Is there a gap in a qutrit chain with the moves 02 ↔ 10 and 11 ↔ 21?

Each site of an infinite chain has the states |0⟩, |1⟩, |2⟩, and H = Σhᵢ, where hᵢ acts on 2 consecutive sites as P₁ + P₂ + P₃, with orthogonal projectors on
P₁: |02⟩ − 2|10⟩
P₂: |11⟩ − 2|21⟩
P₃: the span of |01⟩, |12⟩, |20⟩
Bound Δ, the infimum of the positive spectrum over all finite defects and domain walls between zero-energy states.

All bounds are rounded outwards (lower ones down, upper ones up). The percentage width comes from the printed bounds, as does the percentage after “at least”, which is rounded down.

The moves conserve the count N(1) + N(2). Up to period 3, the repeating patterns on which no term acts are 0 and 2.

Upper bounds. H maps a finite defect in such patterns only to other shapes and positions of it, and any positive level among these is at least Δ. A search of hundreds of defects for low levels gave these examples:
- …000 201 222… and …000 1001 222… form a closed class, which stays in place. On it 5H = [[16,−2], [−2,19]]. Here the lowest level is 3.
- …222 01 000… and …222 002 000… form a closed class, which stays in place. On it 5H = [[14,−2], [−2,11]]. Here the lowest level is 2.
- …222 000… cannot move. On it H = 1.
- …000 222… reaches more than 1000 shapes. Keeping 3, 10, 40, 200, 1000 of them, always adding the narrowest neighbour (widths up to 3, 4, 5, 7, 8), and minimizing ⟨H²⟩/⟨H⟩, which ignores zero modes, gives Δ ≤ 0.1163, 0.11153, 0.111351, 0.111338, 0.111338.

On 3 sites, h₁+h₂ splits the strings on which it acts into connected classes:
001 (and 3 more with this spectrum): 1
002 010: [[1,−2], [−2,9]]/5, characteristic polynomial 5x² − 10x + 1, eigenvalues (5 − 2√5)/5, (5 + 2√5)/5
011 021 101: [[6,−2,0], [−2,5,−2], [0,−2,9]]/5, eigenvalues 3/5, 7/5, 2
012 (and 2 more with this spectrum): 2
020 100: [[6,−2], [−2,4]]/5, characteristic polynomial 5x² − 10x + 4, eigenvalues (5 − √5)/5, (5 + √5)/5
022 102 110 202 210: [[1,−2,0,0,0], [−2,5,−2,0,0], [0,−2,5,0,−2], [0,0,0,6,−2], [0,0,−2,−2,8]]/5, characteristic polynomial (x − 1)(625x⁴ − 2500x³ + 3025x² − 1050x + 4), eigenvalues 0.00385, 0.591, 1, 1.41, …
111 121 211 221: [[2,−2,−2,0], [−2,9,0,0], [−2,0,5,−2], [0,0,−2,4]]/5, characteristic polynomial 125x⁴ − 500x³ + 625x² − 250x + 16, eigenvalues 0.0784, 0.612, 1.39, 1.92
112 212: [[6,−2], [−2,9]]/5, eigenvalues 1, 2

Lower bounds. Let εₘ be the least nonzero level of m consecutive terms with open ends. Terms more than 1 apart commute, so their products are ≥ 0, and ‖h‖ ≤ 1. Squaring the block and adding its translates, as Knabe did, then gives Δ ≥ (mεₘ − 1)/(m − 1), which no length below makes positive. More flexibly, a semidefinite program makes Σᵢⱼhᵢhⱼ/(m − |i − j|) − γΣhᵢ/m + Y⊗1 − 1⊗Y ≥ 0 on the block, where Y acts on the excited states of m − 1 terms, within each class of strings that they connect. Over all translates Y cancels and only distant products are missing, so H² ≥ γH and Δ ≥ γ.
m | largest matrix | εₘ ≥ | in the class of | unknowns in Y | γ | seconds
2 | 5 | 0.00385 | 022 | 5 | fails (≈ −0.50) | 0.02
3 | 11 | 0.00504 | 0222 | 47 | 0.1065 | 0.09
4 | 28 | 0.00533 | 02222 | 257 | 0.11115 | 0.2
5 | 73 | 0.00539 | 022222 | 1608 | 0.111329 | 2
6 | 193 | 0.00539 | 0222222 | – | not run | 0.2

What mattered at m = 5. Each version of that inequality is limited by a worst block state (uncertified), whose products at distance 0, 1, … add up to about the best γ, in units of its energy. With Y = 0 it has 36, 52, 10, 2, <1% of its energy on successive terms, whereas Y forces equal shares.
version | % of its energy in the leading parts of h | products by distance | γ
Y = 0 | P₁: 54, P₂: 37, P₃: 9 | 1.000, −1.330, 0.117, 0.005, 0.001 | none
no products beyond distance 1 | P₁: 58, P₃: 42, the rest: <1 | 1.0000, −0.9896 | 0.0104
full | P₁: 56, P₃: 44, the rest: <1 | 1.000, −0.949, 0.057, 0.003, 0.0001 | 0.111329

So 0.111329 ≤ Δ ≤ 0.111338, a width of 0.0081% of the upper bound. The level ε₆ ≤ 0.00540, with 36, 51, 10, 2, 1, ≈0% of its energy on successive terms, lies at least 95% below Δ: the ends put it inside the bulk gap.